Heat-bath dynamics of the paths of a 3-state Markov chain

A doubly infinite sequence of the letters a, b, c is a stationary Markov chain, whose transition matrix is [[3,3,0], [3,2,1], [3,1,2]]/6. At rate 1 each site is redrawn given all the others. Bound the generator's gap Δ in equilibrium.

All bounds are rounded outwards (lower ones down, upper ones up). The percentage width comes from the printed bounds, as does the percentage after “at least”, which is rounded down.

Minus the generator is H = Σhᵢ, with projectors hᵢ = 1 − (conditional average over site i). In each context, with a dot for that site, the odds of a:b:c are
1:1:0 in a·a
3:2:0 in a·b
3:2:1 in b·a
9:4:1 in b·b
0:1:1 in b·c
3:1:2 in c·a
9:2:2 in c·b
0:1:4 in c·c
Elsewhere its value is forced.
The moves connect all fillings of 2 or more sites, so only constants are invariant.

Path coupling gives Δ ≥ κ if a one-site difference between two copies always heals faster, by κ, than it spreads. The same update rule extends to forbidden configurations, so the copies may pass through those. The difference heals at rate 1, and spreads at the total variation by which it shifts a neighbour's law. When the site beyond is a, b, c, that is:
difference | left | right | worst total
a/b | 1/10, 1/7, 5/26 | 1/6, 4/35, 1/2 | 9/13
a/c | 1/2, 1/2, 1/2 | 1/3, 16/65, 4/5 | 13/10
b/c | 3/5, 9/14, 9/13 | 1/6, 12/91, 3/10 | 129/130
So κ = 1 − 13/10 = −3/10, which fails.

On 2 free sites (in parentheses) between fixed ones, the slowest blocks of H are
a(ab,bb,bc)c: [[4,−4,0], [−6,11,−5], [0,−5,5]]/10, characteristic polynomial x(10x² − 20x + 7), eigenvalues 0, (10 − √30)/10, (10 + √30)/10
b(ab,bb,bc,cb,cc)c: [[25,−20,0,−5,0], [−45,85,−35,−5,0], [0,−35,70,0,−35], [−45,−20,0,121,−56], [0,0,−35,−14,49]]/70, characteristic polynomial x(x − 1)(x − 2)(20x² − 40x + 11), eigenvalues 0, (10 − 3√5)/10, 1, (10 + 3√5)/10, 2
c(ab,bb,bc,cb,cc)c: [[40,−20,0,−20,0], [−90,175,−65,−20,0], [0,−65,169,0,−104], [−90,−20,0,214,−104], [0,0,−26,−26,52]]/130, characteristic polynomial x(x − 1)(x − 2)(50x² − 100x + 23), eigenvalues 0, (10 − 3√6)/10, 1, (10 + 3√6)/10, 2

A short certificate, checked exactly, is M = 0.7{h₁,h₂} + 0.3{h₂,h₃} + {h₁,h₃} + ΣᵢΣ_P aᵢ(P) Pᵢ ≥ 0, where h = ΣP, with one projector P for each context:
context | a₁, a₂, a₃ | 1 − Σa
a·a | 0.4, 0.2, 0.09 | 0.31
a·b | 0.3, 0.35, 0.04 | 0.31
b·a | 0.3, 0.17, 0.22 | 0.31
b·b | 0.52, 0.02, 0.15 | 0.31
b·c | −0.1, 0.5, 0.29 | 0.31
c·a | 0.35, 0.4, −0.06 | 0.31
c·b | 0.45, 0.29, −0.05 | 0.31
c·c | −0.2, 0.9, −0.01 | 0.31
The anticommutators have total weight 1 at each distance up to 2, as in H², and farther terms commute and have products ≥ 0. So the translates of M add up to at most H² − 0.31H, and Δ ≥ 0.31.

The transfer matrix on a, b, c is [[3,3,0], [3,2,1], [3,1,2]]/6. From x(6x − 1)(x − 1) = 0 its top eigenvalue is 1, with left vector (5, 4, 1) and right (1, 1, 1). So P(aa) = 1/4, P(ab) = 1/4, P(ba) = 1/5, P(bb) = 2/15, P(bc) = 1/15, P(ca) = 1/20, P(cb) = 1/60, P(cc) = 1/30.

Upper bounds. A test function Σₓe^(ikx)uₓ gives Δ ≤ f/S, its Dirichlet form over its variance, per site. Below, [w] is 1 where the string w occurs and 0 elsewhere. For u = [c] at k = 0, f sums probability × rate × |change|² over one direction of each move that contributes: (c→a)a 1/20 × 1/2 × 1; b(c→a)b 1/90 × 9/14 × 1; b(c→b)a 1/30 × 1/3 × 1; b(c→b)b 1/90 × 2/7 × 1; b(c→b)c 1/45 × 1/2 × 1; c(c→a)b 1/180 × 9/13 × 1; c(c→b)a 1/60 × 1/6 × 1; c(c→b)b 1/180 × 2/13 × 1; c(c→b)c 1/90 × 1/5 × 1. S is the Fourier sum of the covariances at all distances. The best few distinct bounds from each length of string, with k the best multiple of π/2 or π/3 for each u:
u | mean | covariance at distance 0, 1, … | k | S | f | Δ ≤
[b] | 2/5 | 6/25, −2/75, −1/225 | π | 2/7 | 0.2137 | 0.748
[c] | 1/10 | 9/100, 7/300, 7/1800 | 0 | 73/500 | 0.0672 | 0.461
[a] − [b] | 1/10 | 89/100, −23/300, −23/1800 | π | 143/140 | 0.797 | 0.781
[a] − [c] | 2/5 | 11/25, 11/150, 11/900 | 0 | 77/125 | 0.3576 | 0.581
[bc] | 1/15 | 14/225, −1/225, −7/2700 | π/3 | 19/310 | 9/175 | 558/665
[cc] | 1/30 | 29/900, 1/100, 7/2700 | 0 | 263/4500 | 419/11700 | 0.613
[bcc] | 1/45 | 44/2025, −1/2025, −1/2025 | 0 | 193/10125 | 101/5265 | 1.01
[ccc] | 1/90 | 89/8100, 29/8100, 1/900 | 0 | 853/40500 | 0.016135 | 0.767
Optimizing u on 2, 3, 4, 5, 6 sites (5, 13, 34, 89, 233 parameters, 0.4 s) gives Δ ≤ 0.436, 0.4107, 0.4078, 0.40730, 0.40723 at k = 0.

Lower bounds. Let εₘ be the least nonzero level of m consecutive terms with the worst fixed boundary. Terms more than 1 apart commute, so their products are ≥ 0, and ‖h‖ ≤ 1. Squaring the block and adding its translates, as Knabe did, then gives Δ ≥ (mεₘ − 1)/(m − 1). Gosset and Mozgunov's weights j(m + 1 − j) on the terms give (28/27)(ε₆ − 3/28) at m = 6. More flexibly, a semidefinite program makes Σᵢⱼhᵢhⱼ/(m − |i − j|) − γΣhᵢ/m + Y⊗1 − 1⊗Y ≥ 0 on the block, where Y acts on the excited states of m − 1 terms, within each class of strings that they connect. Over all translates Y cancels and only distant products are missing, so H² ≥ γH and Δ ≥ γ.
m | largest matrix | εₘ ≥ | that boundary | Knabe | Gosset–Mozgunov | unknowns in Y | γ | seconds
2 | 8 | 0.2651 | c…c | none | none | 16 | 0.135 | 0.05
3 | 21 | 0.2712 | c…c | none | none | 155 | 0.365 | 0.1
4 | 55 | 0.2933 | c…c | 0.0577 | 0.111 | 1180 | 0.4028 | 1
5 | 144 | 0.3075 | c…c | 0.134 | 0.180 | 8394 | 0.40676 | 102
6 | 377 | 0.3123 | c…c | 0.174 | 0.212 | – | not run | 0.4

What mattered at m = 4. Each version of that inequality is limited by a worst block state (uncertified), whose products at distance 0, 1, … add up to about the best γ, in units of its energy. With Y = 0 it has 4, 17, 48, 31% of its energy on successive terms, whereas Y forces equal shares.
version | % of its energy in the leading contexts | products by distance | γ
Y = 0 | b·c: 32, c·c: 23, c·b: 21, b·b: 13, the rest: 11 | 1.0000, −0.9715, 0.0545, 0.0018 | 0.0848
no products beyond distance 1 | c·b: 37, c·c: 34, b·c: 17, b·b: 6, the rest: 6 | 1.000, −0.830 | 0.170
full | c·a: 22, b·a: 19, b·c: 17, c·b: 16, the rest: 26 | 1.000, −0.672, 0.067, 0.008 | 0.4028

So 0.40676 ≤ Δ ≤ 0.40723, a width of 0.12% of the upper bound. The level ε₆ ≤ 0.3124, with <1, 1, 4, 16, 48, 31% of its energy on successive terms, lies at least 23% below Δ: the ends put it inside the bulk gap.